Where are the electrons of Am²⁺?

The americium ion Am²⁺ has 93 electrons and a fixed nucleus, with H = Σᵢ(−½∇ᵢ² − 95/rᵢ) + W (continuum, nonrelativistic, atomic units), where W sums 1/rᵢⱼ over 4278 pairs. Let n count the electrons within R of the nucleus. Bound ⟨n⟩ in an exact ground state, of energy E, for R = 0.021, 0.072, 0.19, 0.52 and 2.6 bohr.

Bounds are rounded outwards (lower ones down, upper ones up). The gap and percentages come from the printed numbers.

The Hartree–Fock determinant [Rn] 5f⁷ ⁸S° gives E ≤ −27695. So for any number t, a lower bound L on H + tn gives, in the ground state, t⟨n⟩ ≥ L − E ≥ L + 27695. Smearing the 93 electrons to Gaussians of width s lowers their repulsion, and their difference from a screening charge (charges q shaped like exp(−r²/a²)) has a positive Coulomb energy. Dropping that square gives Onsager's inequality W ≥ Σᵢu(rᵢ) − D, with u(r) = maxₛ[Σq erf(r/√(a² + s²))/r − 1/(√(2π)s)] and D = ΣΣqq′/√(π(a² + a′²)). That leaves independent electrons, whose lowest levels we add up. At t = 0, (q, a) = (3.9, 0.023), (15.6, 0.083), (38.5, 0.26), (33.3, 0.84) gives D ≤ 10677.84 (the unrounded sum of self-energies near 264, 1170, 2274, 527 and cross terms near 797, 649, 174, 2483, 694, 1645). At a few radii, with one term for each Gaussian and the smeared electron's self-energy last, adding the terms as rounded:

r | best s | u(r) | screened charge 95 − ru
0.01 | 0.012 | 162 + 209 + 167 + 45 − 33 = 550 | 89.5
0.03 | 0.016 | 113 + 200 + 166 + 45 − 25 = 499 | 80.0
0.1 | 0.035 | 39.0 + 137.8 + 157.9 + 44.5 − 11.4 = 367.8 | 58.2
0.3 | 0.083 | 13.0 + 52.0 + 112.9 + 42.7 − 4.8 = 215.8 | 30.3
1 | 0.29 | 3.90 + 15.60 + 38.49 + 29.59 − 1.38 = 86.20 | 8.8
3 | 1.2 | 1.30 + 5.20 + 12.83 + 11.06 − 0.33 = 30.06 | 4.8

Lower bounds on the filled levels of −½∇² − 95/r + u are 1s² −3978.39, 2s² −699.91, 2p⁶ −679.69, 3s² −180.80, 3p⁶ −170.44, 3d¹⁰ −150.57, 4s² −47.59, 4p⁶ −42.67, 4d¹⁰ −33.35, 4f¹⁴ −20.43, 5s² −11.36, 5p⁶ −9.36, 5d¹⁰ −5.81, 6s² −2.56, 6p⁶ −2.02, 5f⁷ −1.68, so E ≥ −17461.38 − 10677.84 ≥ −28140. That gap, 445 or 1.6% of the upper bound's size, gets divided by t, so t can't be small, while a large t distorts the atom.

The term tn is a barrier of radius R for t > 0, which bounds the count from below, and a well for t < 0, which bounds it from above. The screening is refitted each time. The table has the best t tried from a round series, and, if that gives information, a smaller and a larger one.

R | t | L | count
0.021 | 1000 | −26242 | ≥ 1.4
0.021 | 2000 | −24557 | ≥ 1.5
0.021 | 5000 | −21146 | ≥ 1.3
0.021 | −1000 | −30266 | ≤ 2.6
0.021 | −2000 | −32670 | ≤ 2.5
0.021 | −5000 | −42502 | ≤ 3.0
0.072 | 200 | −26214 | ≥ 7.4
0.072 | 500 | −23730 | ≥ 7.9
0.072 | 1000 | −20970 | ≥ 6.7
0.072 | −150 | −29731 | ≤ 13.6
0.072 | −300 | −31468 | ≤ 12.6
0.072 | −700 | −36950 | ≤ 13.3
0.19 | 70 | −26222 | ≥ 21.0
0.19 | 150 | −24270 | ≥ 22.8
0.19 | 300 | −21665 | ≥ 20.1
0.19 | −50 | −29638 | ≤ 38.9
0.19 | −100 | −31279 | ≤ 35.9
0.19 | −200 | −35021 | ≤ 36.7
0.52 | 20 | −26958 | ≥ 36.8
0.52 | 50 | −25395 | ≥ 46.0
0.52 | 100 | −23469 | ≥ 42.2
0.52 | −20 | −29386 | ≤ 84.6
0.52 | −50 | −31468 | ≤ 75.5
0.52 | −100 | −35683 | ≤ 79.9
2.6 | 20 | −26566 | ≥ 56.4
2.6 | 50 | −24694 | ≥ 60.0
2.6 | 100 | −22181 | ≥ 55.1
2.6 | −700 | −93237 | ≤ 93.7 (no information)

For the barrier of height 2000 and radius 0.021, (q, a) = (3.5, 0.026), (15.8, 0.086), (38.3, 0.26), (33.7, 0.84) gives D ≤ 10429.18 and, per electron, the lower bounds 1s² −2637.83, 2p⁶ −625.63, 2s² −589.40, 3p⁶ −157.25, 3s² −157.24, 3d¹⁰ −153.85, 4s² −41.54, 4p⁶ −39.35, 4d¹⁰ −34.39, 4f¹⁴ −21.35, 5s² −9.77, 5p⁶ −8.55, 5d¹⁰ −6.07, 6s² −2.29, 6p⁶ −1.91, 5f⁷ −1.81, so H + tn ≥ −14126.95 − 10429.18 ≥ −24557. Hence ⟨n⟩ ≥ (−24557 + 27695)/2000 ≥ 1.5.

For the well of depth 2000 and radius 0.021, (q, a) = (4.7, 0.021), (15.4, 0.083), (38.3, 0.26), (33.2, 0.85) gives D ≤ 10995.62 and, per electron, the lower bounds 1s² −5547.72, 2p⁶ −803.64, 2s² −770.59, 3p⁶ −198.03, 3s² −194.96, 3d¹⁰ −146.93, 4s² −51.14, 4p⁶ −49.76, 4d¹⁰ −32.24, 4f¹⁴ −19.38, 5s² −12.20, 5p⁶ −11.06, 5d¹⁰ −5.45, 6s² −2.57, 6p⁶ −2.14, 5f⁷ −1.42, so H + tn ≥ −21673.60 − 10995.62 ≥ −32670. Hence ⟨n⟩ ≤ (−32670 + 27695)/(−2000) ≤ 2.5.

Taking the best rows, and that the count lies between 0 and 93:

R | subshells with ⟨r⟩ < R | determinant's count | certified count | enclosed charge 95 − ⟨n⟩
0.021 | 1s | 2.0 | 1.5 to 2.5 | 92.5 to 93.5
0.072 | 1s 2s 2p | 10.1 | 7.9 to 12.6 | 82.4 to 87.1
0.19 | 1s 2s 2p 3s 3p 3d | 28.4 | 22.8 to 35.9 | 59.1 to 72.2
0.52 | 1s 2s 2p 3s 3p 3d 4s 4p 4d 4f | 60.0 | 46.0 to 75.5 | 19.5 to 49.0
2.6 | 1s 2s 2p 3s 3p 3d 4s 4p 4d 4f 5s 5p 5d 5f 6s 6p | 92.1 | 60.0 to 93.0 | 2.0 to 35.0

The intervals span 50%, 47%, 46%, 49% and 36% of the determinant's counts. On average at most 33.0 electrons lie beyond 2.6 bohr.